The one-electron bond of charges 0.5 and 0.25, over all distances

In atomic units and in the continuum, h = −∇²/2 − 0.5/r₁ − 0.25/r₂ has the ground-state energy ε when its centres are fixed R apart. Bound E, the least value of ε + 0.125/R.

Final and intermediate bounds are rounded outwards (lower ones down, upper ones up), with their coefficients and those of P rounded in the safe direction. The gap comes from the printed bounds.

1. Local energies at a few distances. Put ξ = (r₁ + r₂)/R, η = (r₂ − r₁)/R, x = (1 − η)/2 and ψ = (ξ + c)^σ·e^(βη − pξ)P(x), with σ = (3/4)R/(2p) − 1. Then hψ/ψ + 2p²/R² = (GP/P − f)/(2r₁r₂), where y = 1/(ξ + c),
f = σ[2pc + σ + 1 − 2(p(c² − 1) + cσ)y + (σ − 1)(c² − 1)y²] and GP = x(1 − x)(4(p² − β²)P + 4βP′ − P″) + (1 − 2x)((2β − (1/4)R)P − P′).
By Barta's inequality, P > 0 and GP ≥ P·max f prove that h is at least −2p²/R². P comes from the power series, and a polynomial is nonnegative on [0, 1] if its coefficients' running sums are.
R = 1.5, p = 0.528: σ = 1.125/1.056 − 1 ≈ 0.065341, and c = 0.96 gives f ≤ 0.1359 − 0.0027y + 0.0048y² ≤ 0.1359 for 0 < y ≤ 1/1.96. With β = 0.2, P = 1 − 0.111x + 0.151x² has GP − 0.1359P = 0.0001 + 0.0026459x + 0.164048004x² + 0.001095632x³ − 0.144225536x⁴ ≥ 0. So R²ε ≥ −0.557568.
R = 1.9, p = 0.651: σ = 1.425/1.302 − 1 ≈ 0.094470, and c = 0.95 gives f ≤ 0.2203 − 0.0049y + 0.0084y² ≤ 0.2203 for 0 < y ≤ 1/1.95. With β = 0.3, P = 1 − 0.096x + 0.196x² + 0.034x³ has GP − 0.2203P = 0.0007 + 0.0031528x − 0.002462384x² + 0.397639368x³ − 0.347203048x⁴ − 0.045396936x⁵ ≥ 0. So R²ε ≥ −0.847602.
R = 2.4, p = 0.796: σ = 1.8/1.592 − 1 ≈ 0.13065, and c = 0.94 gives f ≤ 0.3433 − 0.0078y + 0.0133y² ≤ 0.3433 for 0 < y ≤ 1/1.94. With β = 0.3, P = 1 − 0.3433x + 0.2984x² − 0.0117x³ + 0.0313x⁴ has GP − 0.3433P = 0.00015889x + 0.0004217888x² − 0.0001098412x³ + 0.1333134236x⁴ − 0.056738048x⁵ − 0.0680607232x⁶ ≥ 0. So R²ε ≥ −1.267232.
R = 3.2, p = 1.03: σ = 2.4/2.06 − 1 ≈ 0.16505, and c = 0.9 gives f ≤ 0.499 + 0.016y + 0.027y² ≤ 0.515 for 0 < y ≤ 1/1.9. With β = 0.5, P = 1 − 0.32x + 0.41x² + 0.05x³ + 0.09x⁴ has GP − 0.515P = 0.005 + 0.0244x + 0.007298x² + 0.008078x³ + 1.003954x⁴ − 0.626256x⁵ − 0.291924x⁶ ≥ 0. So R²ε ≥ −2.1218.
R = 4.3, p = 1.32: σ = 3.225/2.64 − 1 ≈ 0.22159, and c = 0.9 gives f ≤ 0.798 + 0.023y + 0.033y² ≤ 0.820 for 0 < y ≤ 1/1.9. With β = 0.5, P = 1 − 0.9x + 0.83x² − 0.24x³ + 0.19x⁴ has GP − 0.820P = 0.005 + 0.0051x + 0.03991x² − 0.013292x³ + 0.166478x⁴ + 1.075428x⁵ − 1.134224x⁶ ≥ 0. So R²ε ≥ −3.4848.
R = 5.8, p = 1.71: σ = 4.35/3.42 − 1 ≈ 0.27193, and c = 0.9 gives f ≤ 1.183 + 0.044y + 0.038y² ≤ 1.217 for 0 < y ≤ 1/1.9. With β = 1, P = 1 − 0.67x + 0.75x² + 0.06x³ + 0.34x⁴ + 0.24x⁵ has GP − 1.217P = 0.003 + 0.02329x + 0.023762x² + 0.063868x³ − 0.083296x⁴ + 8.180912x⁵ − 5.83364x⁶ − 1.847136x⁷ ≥ 0. So R²ε ≥ −5.8482.

2. Between them. R²ε is concave, since in units of R the operator R²h is linear in R. So it lies above its chords, and for U = ε + 0.125/R:
R ≤ 1.2: the united atom gives R²ε ≥ −9R²/32, and U ≥ −0.1771.
1.2 to 1.5: R²ε ≥ 0.2053 − 0.5086R, so U ≥ 0.2053/R² − 0.3836/R ≥ −0.1771, with the minimum at R = 1.2.
1.5 to 1.9: R²ε ≥ 0.5300 − 0.7251R, so U ≥ 0.5300/R² − 0.6001/R ≥ −0.1699, with the minimum at R ≈ 1.77.
1.9 to 2.4: R²ε ≥ 0.7470 − 0.8393R, so U ≥ 0.7470/R² − 0.7143/R ≥ −0.1708, with the minimum at R ≈ 2.09.
2.4 to 3.2: R²ε ≥ 1.2966 − 1.0683R, so U ≥ 1.2966/R² − 0.9433/R ≥ −0.1716, with the minimum at R ≈ 2.75.
3.2 to 4.3: R²ε ≥ 1.8433 − 1.2391R, so U ≥ 1.8433/R² − 1.1141/R ≥ −0.1684, with the minimum at R ≈ 3.31.
4.3 to 5.8: R²ε ≥ 3.2902 − 1.5756R, so U ≥ 3.2902/R² − 1.4506/R ≥ −0.1599, with the minimum at R ≈ 4.54.
R ≥ 5.8: ε rises with R (Lieb and Simon), so U ≥ −5.8482/5.8² ≥ −0.1739.
The least of these gives E ≥ −0.1771.

3. A trial state at R = 2.3. Take e^(−0.73ξ)Y with Y = 1 + 0.3η + 0.13η². The volume element is (ξ² − η²)dξ dη. So for charges Z₁ and Z₂ and a decay rate w in ξ, ⟨h⟩ = 2⟨w²(ξ² − 1) + (1 − η²)Y′²/Y² − R(Z₁ + Z₂)ξ − R(Z₁ − Z₂)η⟩/(R²⟨ξ² − η²⟩), with separate averages over ξ and η. The weight e^(−1.46ξ) on ξ > 1 gives ⟨ξ⟩ = 123/73 and ⟨ξ²⟩ = 17629/5329. Also
Y² = 1 + 0.6η + 0.35η² + 0.078η³ + 0.0169η⁴ and (1 − η²)Y′² = 0.09 + 0.156η − 0.0224η² − 0.156η³ − 0.0676η⁴.
The weight Y² has mean about 1.12005 on |η| < 1, and gives ⟨η⟩ = 4620/24001, ⟨η²⟩ ≈ 0.36226 and ⟨(1 − η²)Y′²/Y²⟩ ≈ 0.061616. So
⟨h⟩ ≈ 2(0.73²·2.3081 + 0.061616 − 1.725·1.6849 − 0.575·0.19249)/(2.3²(3.3081 − 0.36226)), and ⟨h⟩ ≤ −0.2214. Hence E ≤ −0.2214 + 0.125/2.3 ≤ −0.1670.

Result: −0.1771 ≤ E ≤ −0.1670. The gap is 24.0% of the trial state's bond energy, 0.042. Numerical separation gives −0.1672 (uncertified), 0.0099 above the lower bound and 0.0002 below the upper. Against the separated limit −0.125, the bond is worth between 0.042 and 0.0521. The weakest stretches start at R = 0 and 1.2.